A copper complex with 3 nuclei, in a field

An electron spin 1/2 has H = 100 Sᶻ + Σ A S·I (model values, MHz) with 1 × ⁶³Cu (I = 3/2, A = 60), 1 × ³⁵Cl (I = 3/2, A = 12) and 1 × ¹H (I = 1/2, A = 8). Bound the lowest energy E at M = Sᶻ + Σ Iᶻ = 0 and 2.

Bounds are rounded outwards (lower ones down, upper ones up), and the pieces' minima and the coefficients in Hψ/ψ are rounded down. Gains and percentages come from the printed bounds.

A star of bonds has no sign problem, so by Perron–Frobenius each group's total spin K is maximal in the lowest state, K = (3/2, 3/2, 1/2). Give each a piece A S·K + βSᶻ − μm, with m = Sᶻ + Kᶻ. These sum to H − μM if Σβ = 100 + 2μ, and then E ≥ μM + the sum of their minima. Their lower Breit–Rabi levels are −A/4 − μm − ½√(A²(K+½)² + 2Aβm + β²), or AK/2 ± β/2 − μm in the stretched states m = ±(K+½). With μ = 0, β = (75, 15, 10) gives E ≥ −100.184 − 20.037 − 8.404 = −128.625 at every M.

Barta's bound is E ≥ min Hψ/ψ for any ψ > 0, with the off-diagonal elements made negative. View a group as 2K qubits with n up, and take ψ = Π zⁿ. To the diagonal energy, flip-flops add −Σ|A|z(2K − n)/2 with the electron up, and −Σ|A|n/(2z) with it down.

M = 0. The basis state Sᶻ = −1/2, Kᶻ = (3/2, −1/2, −1/2) gives E ≤ −(100 + 60×3/2 − 12×1/2 − 8×1/2)/2 = −90. With μ = −8 the minima are:
  A = 60, β = 50, at m = 1: −15 + 8 − ½√(120² + 6000 + 50²) ≥ −82.664
  A = 12, β = 34, at m = −1: −3 − 8 − ½√(24² − 816 + 34²) ≥ −26.133
  A = 8, β = 0, at m = −1 (stretched): 2 + 0 − 8 ≥ −6.000
So E ≥ −82.664 − 26.133 − 6.000 = −114.797. With z = (1.6, 1.6, 1), Hψ/ψ is at least:
  electron up, Σn = 3: −182.8 + 78n₁ + 15.6n₂ + 8n₃, least at (0, 2, 1): −143.6
  electron down, Σn = 4: 6 − 48.75n₁ − 9.75n₂ − 8n₃, least at (3, 1, 0): −150
So E ≥ −150 by Barta. Diagonalizing 14 states certifies [−107.751, −107.750], with ⟨Kᶻ⟩ ≈ (1.32, −0.47, −0.46).

M = 2. The basis state Sᶻ = −1/2, Kᶻ = (3/2, 3/2, −1/2) gives E ≤ −(100 + 60×3/2 + 12×3/2 − 8×1/2)/2 = −102. With μ = −4 the minima are:
  A = 60, β = 57, at m = 1: −15 + 4 − ½√(120² + 6840 + 57²) ≥ −89.245
  A = 12, β = 26, at m = 0: −3 − ½√(24² + 26²) ≥ −20.692
  A = 8, β = 9, at m = 0: −2 − ½√(8² + 9²) ≥ −8.021
So E ≥ −89.245 − 20.692 − 8.021 − 8 = −125.958. With z = (2.99, 18.9, 1.73), Hψ/ψ is at least:
  electron up, Σn = 5: −622.22 + 119.7n₁ + 119.4n₂ + 10.92n₃, least at (1, 3, 1): −133.4
  electron down, Σn = 6: 6 − 40.034n₁ − 6.318n₂ − 6.313n₃, least at (3, 3, 0): −133.056
So E ≥ −133.4 by Barta. Diagonalizing 8 states certifies [−116.9662, −116.9661], with ⟨Kᶻ⟩ ≈ (1.42, 1.42, −0.42).

Each bound's distance from the upper end of E's enclosure, relative to that end's gain below the basis state. The last two bounds optimize a log ψ that is quadratic in the n's:
M | gain | pieces | Barta | quadratic, lower | quadratic, upper
0 | 17.75 | 40% | 238% | −109.70 (11%) | −107.721 (0.16%)
2 | 14.9661 | 60% | 110% | −116.9662 (<0.01%) | −116.9661 (<0.01%)